Certified correlations of the spin-(½, 1, 1) Heisenberg AB₂ chain with a field along z

Each cell n ∈ ℤ has spins aₙ, bₙ and cₙ of lengths ½, 1 and 1 (ħ = 1), and

H = Σₙ [aₙ·bₙ + aₙ·cₙ + bₙ·aₙ₊₁ + cₙ·aₙ₊₁ − 0.25 (aᶻₙ + bᶻₙ + cᶻₙ)].

Bound the mean of O = aₙ·bₙ, averaged over n, in every ground state, and then other correlations.

Bounds, including those on probabilities, are rounded outwards (lower ones down, upper ones up). Widths and probabilities come from the printed bounds.

The spectrum of O runs from −1 to 0.5. A matrix-product state of bond dimension χ = 32 has energy at most U = −2.8492 per cell. A ground state of H is a trial state for H + tΣₙO, so if that operator's energy is at least L(t), then t⟨O⟩ ≥ L(t) − U.

For t = 1, that operator is the sum of the translates of

K = 2 a₂·b₂ + a₂·c₂ + b₁·a₂ + c₁·a₂ − 0.25 aᶻ₂ + 0.22 bᶻ₁ − 0.47 bᶻ₂ − 0.125 cᶻ₁ − 0.125 cᶻ₂.

The lowest sectors of K begin at −3.541 for total Sᶻ = 3/2, −3.5832 for 5/2 and −3.5831 for 7/2. So ⟨O⟩ ≥ (−3.584 + 2.8492)/1 ≥ −0.735.

For t = −0.5, take

K = 0.5 a₂·b₂ + a₂·c₂ + b₁·a₂ + c₁·a₂ − 0.25 aᶻ₂ − 0.378 bᶻ₁ + 0.128 bᶻ₂ − 0.125 cᶻ₁ − 0.125 cᶻ₂.

The lowest sectors of K begin at −2.570 for total Sᶻ = 3/2, −2.5998 for 5/2 and −2.5997 for 7/2. So ⟨O⟩ ≤ (−2.600 + 2.8492)/(−0.5) ≤ −0.498.

Averaged over translations, any state's density matrix on the consecutive sites a₁, b₁, c₁, a₂, b₂, c₂, a₃ (written a₁…a₃) has equal marginals on its first and last four spins. Minimizing the energy over all such matrices, at round values of t picked with hindsight from the optimization below, gives:

t | L(t) | ⟨O⟩
−1 | −2.352 | ≤ −0.497
−0.5 | −2.577 | ≤ −0.544
−0.2 | −2.7429 | ≤ −0.531
0.2 | −2.9921 | ≥ −0.715
0.5 | −3.196 | ≥ −0.694
1 | −3.565 | ≥ −0.716

With t optimized for each side, and shown rounded, the interval closes as follows. Each row rests on separate certificates, which are not printed. Widths are fractions of the operator's spectral range.

best cluster tried of each length, by L(0) | L(0) | best t (lower, upper) | ⟨O⟩ | width | time
a₁…a₂ | −3.316 | 39, −1.458 | −1 to −0.164 | 56% | 0.08 s
b₁…c₂ | −2.890 | 0.698, −0.575 | −0.727 to −0.510 | 14% | 0.2 s
a₁…c₂ | −2.87501 | 0.57, −0.484 | −0.720 to −0.522 | 13% | 0.4 s
a₁…a₃ | −2.865 | 0.43, −0.373 | −0.693 to −0.549 | 9.6% | 3 s

Without any U, a₁…a₃ allows −1 to 0.5; with U = −2.37499 (χ = 1), −0.951 to −0.126; with U = −2.732 (χ = 2), −0.821 to −0.380.

The same method bounds other means. The last two columns, from the density matrix that gives L(0) and from the trial state, are uncertified.

operator | spectral range | proved on a₁…a₃ | width | at L(0) | trial state
aₙ·bₙ | 1.5 | −0.693 to −0.549 | 9.6% | −0.624 | −0.619
aᶻₙ | 1 | −0.417 to −0.322 | 9.5% | −0.374 | −0.390
bᶻₙ | 2 | 0.856 to 0.963 | 5.4% | 0.925 | 0.945
(bᶻₙ)² | 1 | 0.868 to 0.964 | 9.6% | 0.928 | 0.947
aᶻₙbᶻₙ | 1 | −0.420 to −0.326 | 9.4% | −0.378 | −0.395
aˣₙbˣₙ + aʸₙbʸₙ | 1.414 | −0.320 to −0.164 | 11% | −0.246 | −0.224
bᶻₙcᶻₙ | 2 | 0.760 to 0.914 | 7.7% | 0.857 | 0.894
bˣₙcˣₙ + bʸₙcʸₙ | 2.828 | 0.086 to 0.240 | 5.4% | 0.143 | 0.106
cᶻₙbᶻₙ₊₁ | 2 | 0.760 to 0.914 | 7.7% | 0.857 | 0.893

These averages over n have consequences. The spins aₙ and bₙ are entangled for at least some n, as −0.549 < −0.5, the limit for separable states. The spin bₙ has z component 0 with mean probability 3.6 to 13.2%.